A moment hierarchy for spins 5/2 on a polyhedron of 24 triangles and 6 quadrilaterals

All 20 sites have spin s = 5/2. H = Σ J Sᵢ·Sⱼ over 48 bonds:
J = 1 on the path 1–2–…–20, 1–4, 1–16, 2–7, 2–8, 2–17, 3–5, 3–6, 3–7, 4–12, 4–13, 5–11, 5–12, 6–9, 6–11, 7–9, 8–17, 8–18, 9–18, 10–20, 11–14, 12–14, 13–15, 13–16, 14–20, 15–19, 15–20, 16–19, 17–19, 18–20
It has 3.7×10¹⁵ states and 12 site symmetries. Enclose its ground-state energy E₀.

Bounds are rounded outwards (lower ones down, upper ones up). Gaps and percentages come from the printed bounds.

Luttinger–Tisza. As a matrix, J + diag(μ) ⪰ 0 for μ = 2.99 on {1,10}, 2.8 on {2,4,9,11,16,20}, 3.23 on {3,6,13,14,17,18} and 1.79 on {5,7,8,12,15,19}. Then H + ½Σ μSᵢ² is a sum of squares, and E₀ ≥ −½Σ μ s(s+1) = −½(2×2.99×8.75 + 6×2.8×8.75 + 6×3.23×8.75 + 6×1.79×8.75) ≥ −231.44. With s² instead, unentangled states have ⟨H⟩ ≥ −165.32.

Or split H into solvable pieces and their symmetry images, and add up the minima. S(A) sums the spins on the sites A:
  0.5 S₁·S(2,4,16) ≥ −0.5×(5/2)×(15/2 + 1) = −10.625; likewise S₁₀·S(9,11,20)
  0.5 S₂·S(1,3,17) ≥ −0.5×(5/2)×(15/2 + 1) = −10.625 [6 images]
  0.25 S(2,3,7)² ≥ 0.25×(1/2)×(3/2) = 0.1875 [12 images]
  0.25 S(2,7,8)² ≥ 0.25×(1/2)×(3/2) = 0.1875; likewise S(4,5,12)², S(5,11,12)², S(7,8,9)², S(15,16,19)² and S(15,19,20)²
  0.25 S(3,5,6)² ≥ 0.25×(1/2)×(3/2) = 0.1875; likewise S(3,6,7)², S(8,17,18)², S(12,13,14)², S(13,14,15)² and S(17,18,19)²
Pairs in several pieces get their full J: 2×0.5 = 1 on 1–2, 2–3, 2–7, 3–5, 3–6, 5–12 (and pairs equivalent by symmetry). Subtract the squares' s(s+1) terms, 18×8.75 = 157.5. So E₀ ≥ −2×10.625 − 6×10.625 + 12×0.1875 + 6×0.1875 + 6×0.1875 − 157.5 = −238. Luttinger–Tisza's optimum would make 0.5 S₁·S(2,4,16) ≈ −13.1, below its minimum.

Matrix-product states of spin 0 keeping 10, 30, 100 and 300 multiplets (150 s) certify E₀ ≤ −171.63, −179.58, −183.29 and −184.82. From below, minimize ⟨H⟩ over moments that obey ⟨O†O⟩ ≥ 0 for O in a growing span of operators, and two commutator conditions that any ground state meets. Quadratics are Sᵢ·Sⱼ, Sᵢ×Sⱼ and the symmetric traceless tensors SᵢᵃSⱼᵇ (also with i = j). Gaps are relative to the best trial energy, −184.82:
  the identity and the 20 spins, which is Luttinger–Tisza with the best μ (26 moments, <0.1 s): E₀ ≥ −231.28, gap 25%
  + quadratics on the 48 bonds (404 moments, 0.2 s): E₀ ≥ −190.54, gap 3.1%
  + quadratics on 120 pairs within distance 2 (1412 moments, 3 s): E₀ ≥ −189.35, gap 2.5%
  + quadratics on all 190 pairs (1687 moments, 10 s): E₀ ≥ −188.93, gap 2.2%
  + ⟨[H, Sᵢ·Sⱼ×Sₖ]⟩ = 0 (1687 moments, 10 s): E₀ ≥ −188.81, gap 2.2%
  + ⟨[O†, [H, O]]⟩ ≥ 0 (1687 moments, 32 s): E₀ ≥ −188.43, gap 2.0%
So −9.422 ≤ E₀/20 ≤ −9.241. Entanglement gains at least −165.32 + 184.82 = 19.5, and the enclosure's width, 3.61, is 19% of that.

The quadratics gain 42.35 in reaching −188.93. That bound falls to −193.45 (11% of the gain lost) without Sᵢ·Sⱼ, falls to −221.17 (76% of the gain lost) without Sᵢ×Sⱼ and barely changes without the tensors.

Uncertified mean ⟨Sᵢ·Sⱼ⟩ in the last relaxation (trial state in brackets), for 61 of the 190 pairs:
  distance 1: −6.90 (−6.86) on 6 pairs like 1–2, −6.18 (−6.15) on 12 pairs like 2–3, −0.22 (−0.19) on 12 pairs like 2–7, −3.05 (−2.78) on 12 pairs like 3–5, −3.68 (−4.02) on 3 pairs like 3–6, −7.54 (−7.35) on 3 pairs like 5–12
  distance 2: 5.29 (5.36) on 6 pairs like 1–3
  distance 3: −4.85 (−5.08) on 6 pairs like 1–6
  distance 4: −5.04 (−5.42) on 1–10
The pieces' gap of 29% arises as the trial state's unrounded correlations give 0.5 S₁·S(2,4,16) ≈ −10.29 against −10.625, 0.5 S₂·S(1,3,17) ≈ −9.6 against −10.625, 0.25 S(2,3,7)² ≈ 2.0 against 0.1875, 0.25 S(2,7,8)² ≈ 2.7 against 0.1875 and 0.25 S(3,5,6)² ≈ 1.8 against 0.1875.

With ⟨H⟩ at most the trial energy, quadratics and commutators certify that in any ground state ⟨Sᵢ·Sⱼ⟩, averaged over the 12 pairs like 2–7, is in [−2.03, 0.29], which leaves its sign open. Likewise S(S+1) ≤ 22.7, so the total spin is at most 4.